28 spin-polarized electrons on Haldane's sphere at 2l = 42 with V₁, V₃ and V₅ repulsion

N = 28 spin-polarized electrons share the 43 orbitals of one Landau level on a sphere, a finite shell with l = 21. That is the value 2l = (3/2) N of the conjugate Laughlin ν = 2/3 state. With n_m the number of pairs of angular momentum 2l − m (m odd), and Haldane's pseudopotentials V_m as coefficients,
H = n₁ + 0.5 n₃ + 0.25 n₅.
Bound the ground-state energy E.

Bounds are rounded outwards (lower ones down, upper ones up), and the certificate's constant down. Gaps come from the printed numbers, and the shares of the excess are rounded to sum to 100%.

The 21 numbers n_m ≥ 0 sum to 378. Spread evenly over the pair states they give 59.13, the mean energy of all 1.5×10¹¹ states. The occupations 1110000011111111111111000000001111111111100 of the L_z orbitals give E ≤ 54.03. An unrestricted determinant (0.8 s) gives E ≤ 53.67. Gaps to the best upper bound are given as shares of the 5.46 gained below that mean.

Minimizing ⟨H⟩ over mean n_m, under conditions that every state obeys, bounds E from below. The rank-k density multipole has the square G_k = 28 + 2 Σ R_k(m) n_m ≥ 0, where the 6j symbol in R_k(m) = 43(−1)^m{21 21 42−m; 21 21 k} makes it a polynomial in x = (42 − m)(43 − m)/924 − 1: R₁ = x, R₂ = (924 x² + x − 308)/615. The 15 holes form h_m = n_m − (13/43) w_m ≥ 0 pairs in a channel of w_m states, so n₁ ≥ 1079/43, n₃ ≥ 1027/43, n₅ ≥ 975/43 and so on.
The G_k with k ≤ 2 leave the bound at the trivial 0.
With G₁, …, G₃ alone, the minimum 32.90 has n₃ ≈ 65.81, n₇ ≈ 136.15, n₂₃ ≈ 111.55 and n₂₅ ≈ 64.49, where R₃ ≈ −0.215, −0.428, 0.375, 0.257 and G₁ = G₂ = G₃ = 0. Dually, with rounded multipliers, every V_m ≥ 0.1371 + 0.4751 R₁ + 0.5261 R₂ + 0.3533 R₃, and Σ R_k n_m ≥ −14, so E ≥ 378·0.1371 − 14·1.3545 ≥ 32.86.
With G₁, …, G₄ alone, the minimum 41.07 has n₁ ≈ 41.08, n₇ ≈ 151.17, n₁₉ ≈ 39.69, n₂₁ ≈ 115.06 and n₄₁ ≈ 31.01, where R₄ ≈ 0.030, −0.053, −0.114, −0.287, 0.978 and G₁ = G₂ = G₃ = G₄ = 0. Dually, again with rounded multipliers, every V_m ≥ 0.1636 + 0.4470 R₁ + 0.5211 R₂ + 0.3776 R₃ + 0.1402 R₄, so E ≥ 378·0.1636 − 14·1.4859 ≥ 41.03.
With G₁, …, G₈ alone, the minimum 44.75 has n₁ ≈ 40.54, n₃ ≈ 8.42, n₇ ≈ 124.45, n₁₅ ≈ 93.81, n₂₅ ≈ 19.49, n₂₇ ≈ 81.99 and n₄₁ ≈ 9.31, where R₈ ≈ −0.450, 0.312, −0.287, 0.030, 0.319, 0.242, 0.922 and G₁ = G₂ = G₃ = G₄ = G₇ = G₈ = 0.
With G₁, …, G₁₀ alone, the minimum 46.37 has n₁ ≈ 25.11, n₃ ≈ 42.54, n₇ ≈ 96.20, n₁₃ ≈ 21.55, n₁₅ ≈ 65.23, n₂₁ ≈ 19.67, n₂₃ ≈ 67.37, n₃₃ ≈ 28.03, n₃₅ ≈ 4.40 and n₄₁ ≈ 7.91, where R₁₀ ≈ −0.320, 0.190, 0.126, −0.232, 0.044, −0.167, −0.272, −0.271, −0.413, 0.881 and G₁ = G₂ = G₃ = G₄ = G₅ = G₇ = G₈ = G₉ = G₁₀ = 0.
Each row gives the bound, and the multipole that its minimum violates most, both from unrounded n_m.
conditions | E ≥ | gap | worst multipole | time
G_k, k ≤ 2 | 0.00 | 983% | G₃ = −359 | 1 ms
G_k, k ≤ 3 | 32.90 | 380% | G₄ = −186 | 2 ms
G_k, k ≤ 4 | 41.07 | 231% | G₇ = −137 | 3 ms
G_k, k ≤ 5 | 41.07 | 231% | G₇ = −136 | 3 ms
G_k, k ≤ 6 | 41.07 | 231% | G₇ = −136 | 4 ms
G_k, k ≤ 8 | 44.75 | 163% | G₉ = −166 | 6 ms
G_k, k ≤ 10 | 46.37 | 134% | G₁₃ = −114 | 8 ms
G_k, k ≤ 12 | 46.37 | 134% | G₁₃ = −114 | 9 ms
G_k, k ≤ 16 | 49.10 | 84% | G₂₁ = −28 | 40 ms
G_k, k ≤ 20 | 49.12 | 83% | G₂₁ = −39 | 90 ms
G_k, k ≤ 28 | 49.46 | 77% | G₃₈ = −0.0067 | 70 ms
G_k, k ≤ 42 | 49.46 | 77% | all ≥ 0 | 0.2 s
all G_k, holes | 49.93 | 68% | all ≥ 0 | 0.3 s

A rounded certificate for the full linear program subtracts
0.2352 G₁ + 0.2503 G₂ + 0.1631 G₃ + 0.0553 G₄ + 0.0057 G₇ + 0.0071 G₈ + 0.0033 G₉ + 0.0072 G₁₃ + 0.0087 G₁₄ + 0.0003 G₁₅ + 0.0047 G₂₀ + 0.0282 G₂₁ + 0.038 G₂₂ + 0.0302 G₂₃ + 0.0149 G₂₄ + 0.0464 h₅ + 0.0291 h₁₃ + 0.0126 h₂₉ + 0.0069 h₃₁ + 0.0061 h₃₅
from H, leaving the constant −22.11196 and pair energies ≥ 0.19048. So E ≥ 378·0.19048 − 22.11196 ≥ 49.88. The best trial state's excess of 3.79 over that sits, by unrounded values, in G₃ (16%), G₂ (13%), h₅ (12%), G₂₂ (9%), G₄ (9%) and G₂₃ (7%), with the other 34% in smaller terms. The unrounded certificate, which isn't printed, proves the stronger 49.93.

For cubic O, O†O + OO† has no three-body part, so it constrains the n_m too. Its positivity for O = a†a†a† (T1: 59 blocks up to 7×7, 0.2 s) leaves the bound as it is. Adding O = a†a†a (T2: 63 blocks up to 21×21, 0.6 s) gives 52.01 (gap 30%). In all, 52.01 ≤ E ≤ 53.67, with the lower bound from the run with T2, whose own certificate isn't printed.

The mean n_m for m ≤ 19 at each optimum, and the structure factor from all the unrounded n_m (uncertified):
m | x | spread evenly | linear program | + T1, T2 | best trial
1 | 0.86 | 34.74 | 29.15 | 28.53 | 29.49
3 | 0.69 | 33.07 | 30.23 | 32.99 | 31.99
5 | 0.52 | 31.40 | 22.67 | 27.97 | 32.69
7 | 0.36 | 29.72 | 55.86 | 39.88 | 32.01
9 | 0.21 | 28.05 | 26.54 | 29.40 | 30.02
11 | 0.07 | 26.37 | 19.53 | 25.28 | 27.05
13 | −0.06 | 24.70 | 17.84 | 21.25 | 24.04
15 | −0.18 | 23.02 | 25.64 | 21.71 | 21.73
17 | −0.30 | 21.35 | 19.33 | 22.27 | 20.28
19 | −0.40 | 19.67 | 20.47 | 20.03 | 19.38
G_k/28 for k = 1, …, 12, linear program: 0, 0, 0, 0, 1.05, 1.24, 0, 0, 0, 1.02, 1.22, 0.41.
+ T1, T2: 0.004, 0.02, 0.06, 0.16, 0.78, 0.77, 0.31, 0.30, 0.46, 0.78, 0.65, 0.40.
Best trial: 0.03, 0.07, 0.13, 0.20, 0.73, 0.55, 0.41, 0.49, 0.50, 0.45, 0.45, 0.43.

Adding ⟨H⟩ ≤ 53.67 and extremizing each quantity proves that every ground state has 25.09 ≤ ⟨n₁⟩ ≤ 34.34, 23.88 ≤ ⟨n₃⟩ ≤ 44.28, 0.80 ≤ ⟨G₅⟩ ≤ 41.86 and G₁ ≤ 7.28. As L(L + 1) = 462 G₁, its angular momentum is L ≤ 57, out of a possible 210.